The magnetization curve of the spin-(½, 3/2, ½) Heisenberg ladder with decorated rungs

Each cell n ∈ ℤ has spins aₙ, bₙ and cₙ of lengths ½, 3/2 and ½ (ħ = 1), and

H = H₀ − h Sᶻ_total, with H₀ = Σₙ [aₙ·aₙ₊₁ + cₙ·cₙ₊₁ + 1.5 (aₙ·bₙ + bₙ·cₙ)].

Bound M, the ground state's Sᶻ per cell, for h ≥ 0.

Bounds on energies, M and h are rounded outwards (lower ones down, upper ones up). Widths come from the printed bounds.

Let e(h) be the ground-state energy per cell. At h = 1.6, the translates of

K = a₂·a₃ + c₁·c₂ + 1.5 a₂·b₂ + 1.5 b₂·c₂ − 1.75 aᶻ₂ + 0.15 aᶻ₃ − 1.6 bᶻ₂ + 0.25 cᶻ₁ − 1.85 cᶻ₂

add up to H. The lowest sectors of K begin at −4.747 for total Sᶻ = −½ (15 states), −4.994 for ½ (15), −4.925 for 3/2 (11) and −3.680 for 5/2 (5). So e(1.6) ≥ −4.994.

Below, L ≤ e comes in the same way from clusters of up to eight spins, with the best added operator that cancels between translates. These are separate certificates, which are not printed, and L(1.6) = −4.748 improves on the bound from K. A matrix-product state with ⟨H₀⟩ ≤ ε and magnetization m (both rounded safely) gives e ≤ U = ε − hm, rounded up. Reversing all spins shows that M ≥ 0 for h > 0. A ground state at h is a trial state at h′, so (h′ − h)M ≤ U(h) − L(h′), and the best h′ on each side gives the last column. A cluster certificate proves M = 2.5 for h > 5.170.

h | ε | m | U | L | proved M
0 | −3.9606 | 0 | −3.9606 | −4.019 | within ±0.28
0.4 | −3.8524 | 0.4484 | −4.0317 | −4.069 | 0.03 to 0.55
0.8 | −3.8314 | 0.5 | −4.2314 | −4.264 | 0.40 to 0.59
1.2 | −3.8314 | 0.5 | −4.4314 | −4.467 | 0.45 to 0.80
1.6 | −3.4375 | 0.7802 | −4.6858 | −4.748 | 0.54 to 1.06
2 | −3.0917 | 0.9733 | −5.0383 | −5.123 | 0.72 to 1.23
2.4 | −2.7229 | 1.141 | −5.4613 | −5.53 | 0.89 to 1.39
2.8 | −2.2707 | 1.3148 | −5.9521 | −6.016 | 1.05 to 1.55
3.2 | −1.7166 | 1.5 | −6.5166 | −6.577 | 1.25 to 1.68
3.6 | −1.4996 | 1.561 | −7.1192 | −7.188 | 1.37 to 1.84
4 | −0.7999 | 1.7453 | −7.7811 | −7.871 | 1.50 to 2.01
4.4 | −0.0098 | 1.9333 | −8.5163 | −8.585 | 1.66 to 2.17
4.8 | 0.989 | 2.1502 | −9.3319 | −9.383 | 1.86 to 2.30
5.2 | 2.75 | 2.5 | −10.25 | −10.25 | 2.5

The trial states stay at m ≈ 1/2 (1/5 of saturation) from h = 0.8 to 1.2, but with U − L up to 0.0356 there, M is held only loosely. The trial state at h = 0.8 has, averaged over n, ⟨aᶻₙ⟩ = −0.089, ⟨bᶻₙ⟩ = 0.678, ⟨cᶻₙ⟩ = −0.089, ⟨aₙ·aₙ₊₁⟩ = −0.116, ⟨cₙ·cₙ₊₁⟩ = −0.116, ⟨aₙ·bₙ⟩ = −1.200 and ⟨bₙ·cₙ⟩ = −1.200.

At h = 1.2, the rows 0.4 and 1.6 give (−4.069 + 4.4314)/0.8 ≤ M ≤ (−4.4314 + 4.748)/0.4. That interval depends on the cluster (a run of sites in the order a₁, b₁, c₁, a₂, …) as follows. The row c₁…a₃ beats the −4.994 of K on the same cluster, because K has only simple weights and no other added operator.

best of up to three clusters of each length, by the sum of both L | L(0.4) | L(1.6) | M(1.2) | width, as a part of saturation | time
c₁…a₃ | −4.209 | −4.968 | 0.27 to 1.35 | 43% | 0.08 s
a₁…c₂ | −4.159 | −4.886 | 0.34 to 1.14 | 32% | 0.2 s
b₁…b₃ | −4.076 | −4.798 | 0.44 to 0.92 | 19% | 4 s
first table (up to 8 spins) | −4.069 | −4.748 | 0.45 to 0.80 | 14% | 4 s

The rounded table can't prove an exactly flat plateau, but it limits how wide one can be. A state of magnetization M has ⟨H₀⟩ ≥ L + hM for every row of the first table. To be a ground state it must lie at or below every trial energy, which is possible only between the fields listed here for chosen values of M.

M | ⟨H₀⟩ ≥ | lowest h | highest h
1/2 | −3.864 | (−3.864 + 3.9606)/0.5 ≥ 0.19 | (−3.4375 + 3.864)/(0.7802 − 0.5) ≤ 1.53
3/2 | −1.777 | (−1.777 + 2.2707)/(1.5 − 1.3148) ≥ 2.66 | (−0.7999 + 1.777)/(1.7453 − 1.5) ≤ 3.99